Casimir bounds for a Heisenberg magnet on an open chain of eight sites

Site i has spin sᵢ and spin vector Sᵢ (ħ = 1). Enclose the lowest eigenvalue E₀ of
  (a) H = 3S₁·S₂ + S₂·S₃ + 3S₃·S₄ + 2S₄·S₅ + 3S₅·S₆ + S₆·S₇ + 3S₇·S₈, with spin 1/2 on sites 1, 3, 4, 5, 6 and 8; 3/2 on sites 2 and 7
  (b) H = S₁·S₂ + S₂·S₃ + 4S₃·S₄ + 4S₄·S₅ + S₅·S₆ + 4S₆·S₇ + S₇·S₈, with all spins 1/2
  (c) H = 2S₁·S₂ + 2S₂·S₃ + S₃·S₄ + 2S₄·S₅ + 2S₅·S₆ + 2S₆·S₇ + 2S₇·S₈, with all spins 1

Bounds are rounded outwards (lower ones down, upper ones up). Percentages come from the rounded numbers as printed.

(a) Giving each term its own lowest eigenvalue, E₀ ≥ −16. Larger blocks can do better, and the addition of angular momenta solves some of them.

If the spins of two groups of sites add up to p ≥ q, the scalar product of their spin vectors is at least −q(p + 1). Allowing stars (a site with some of its neighbours), write H as the sum of the left sides in
  3S₁·S₂ ≥ −3·(1/2)·(5/2) = −15/4
  2S₃·S₄ ≥ −2·(1/2)·(3/2) = −3/2
  3S₇·S₈ ≥ −15/4
  S₃·(S₂ + S₄) ≥ −(1/2)·3 = −3/2
  2S₅·(S₄ + S₆) ≥ −2·(1/2)·2 = −2
  S₆·(S₅ + S₇) ≥ −3/2
The shared terms add up: 2 + 1 = 3 for S₃·S₄, S₅·S₆. So E₀ ≥ −14.

For an upper bound, take the state with
  S₁ and S₂ coupled to spin 1 up, with scalar product −5/4 and ⟨S₁ᶻ⟩ = −1/4, ⟨S₂ᶻ⟩ = 5/4
  S₈ and S₇ coupled to spin 1 up, with scalar product −5/4 and ⟨S₇ᶻ⟩ = 5/4, ⟨S₈ᶻ⟩ = −1/4
  the singlets S₃·S₄ = S₅·S₆ = −3/4
The moments follow from a rule: if spins p and q are coupled to total spin S with Sᶻ = S, the first has the mean z component [S(S+1) + p(p+1) − q(q+1)]/(2S + 2). A bond between separate factors of the state gives ⟨Sᵢᶻ⟩⟨Sⱼᶻ⟩. This gives ⟨H⟩ = 3·(−5/4) + 3·(−3/4) + 3·(−3/4) + 3·(−5/4) = −12.

Hence −14 ≤ E₀ ≤ −12, a gap of 17% of the trial energy's depth below the spectrum's mean (at 0). Numerically (uncertified) E₀ ≈ −13.0567, so the upper bound has 53% of the slack.

(b) Term by term, E₀ ≥ −12.

Allowing stars, write H as the sum of the left sides in
  2S₆·S₇ ≥ −3/2
  S₂·(S₁ + S₃) ≥ −(1/2)·2 = −1
  4S₄·(S₃ + S₅) ≥ −4·(1/2)·2 = −4
  S₆·(S₅ + S₇) ≥ −1
  S₇·(S₆ + S₈) ≥ −1
Here 2 + 1 + 1 = 4 for S₆·S₇. So E₀ ≥ −17/2 = −8.5.

For an upper bound, take −3a + 3b + c, where a = (1,2)(3,4)(5,8)(6,7), b = (1,2)(3,8)(4,5)(6,7), c = (1,2)(3,4)(5,6)(7,8) are products of singlets (↑↓ − ↓↑)/√2. Between two of them, Sᵢ·Sⱼ is −3/4 or 3/4 times the overlap if their bonds link i to j in an odd or even number of steps, and otherwise 0. So
  ⟨a|H|a⟩ = (3/4)(−1 − 4 − 4) = −27/4
  ⟨a|b⟩ = −1/2, ⟨a|H|b⟩ = (−3/8)(−1 − 4 − 4 − 4) = 39/8
  ⟨a|c⟩ = −1/2, ⟨a|H|c⟩ = (−3/8)(−1 − 4 − 1 − 4 − 1) = 33/8
  ⟨b|H|b⟩ = (3/4)(−1 − 4 − 4) = −27/4
  ⟨b|c⟩ = 1/4, ⟨b|H|c⟩ = (3/16)(−1 − 4 − 4 − 1 − 4 − 1) = −45/16
  ⟨c|H|c⟩ = (3/4)(−1 − 4 − 1 − 1) = −21/4
and ⟨H⟩ = [9·(−27/4) − 18·(39/8) − 6·(33/8) + 9·(−27/4) + 6·(−45/16) − 21/4]/[9 − 18·(−1/2) − 6·(−1/2) + 9 + 6·(1/4) + 1] = −2049/260 ≤ −7.8807.

Hence −8.5 ≤ E₀ ≤ −7.8807, a gap of 7.9% of the trial energy's depth below the spectrum's mean (at 0). Numerically E₀ ≈ −8.0425, so the lower bound has 74% of the slack.

(c) Term by term, E₀ ≥ −26.

Allowing stars, write H as the sum of the left sides in
  S₁·S₂ ≥ −1·2 = −2
  S₂·(S₁ + S₃) ≥ −1·3 = −3
  S₃·(S₂ + S₄) ≥ −3
  2S₅·(S₄ + S₆) ≥ −2·1·3 = −6
  2S₇·(S₆ + S₈) ≥ −6
Here 1 + 1 = 2 for S₁·S₂, S₂·S₃. So E₀ ≥ −20.

For an upper bound, take the state with
  S₁ + S₃ (spin 2) and S₂ coupled to spin 1 down, with scalar product −3 and ⟨S₁ᶻ⟩ = ⟨S₃ᶻ⟩ = −3/4, ⟨S₂ᶻ⟩ = 1/2
  S₅ and S₄ + S₆ (spin 2) coupled to spin 1 up, with scalar product −3 and ⟨S₄ᶻ⟩ = ⟨S₆ᶻ⟩ = 3/4, ⟨S₅ᶻ⟩ = −1/2
  the singlet S₇·S₈ = −2
In a group of sites at its largest spin p, Sᵢ acts as sᵢ/p times the group's spin, and an inner bond gives sᵢsⱼ. This gives ⟨H⟩ = 2·(−3/2) + 2·(−3/2) + (−3/4)·(3/4) + 2·(−3/2) + 2·(−3/2) + 2·(−2) = −265/16 = −16.5625.

Hence −20 ≤ E₀ ≤ −16.5625, a gap of 21% of the trial energy's depth below the spectrum's mean (at 0). Numerically E₀ ≈ −18.8397, so the upper bound has 66% of the slack.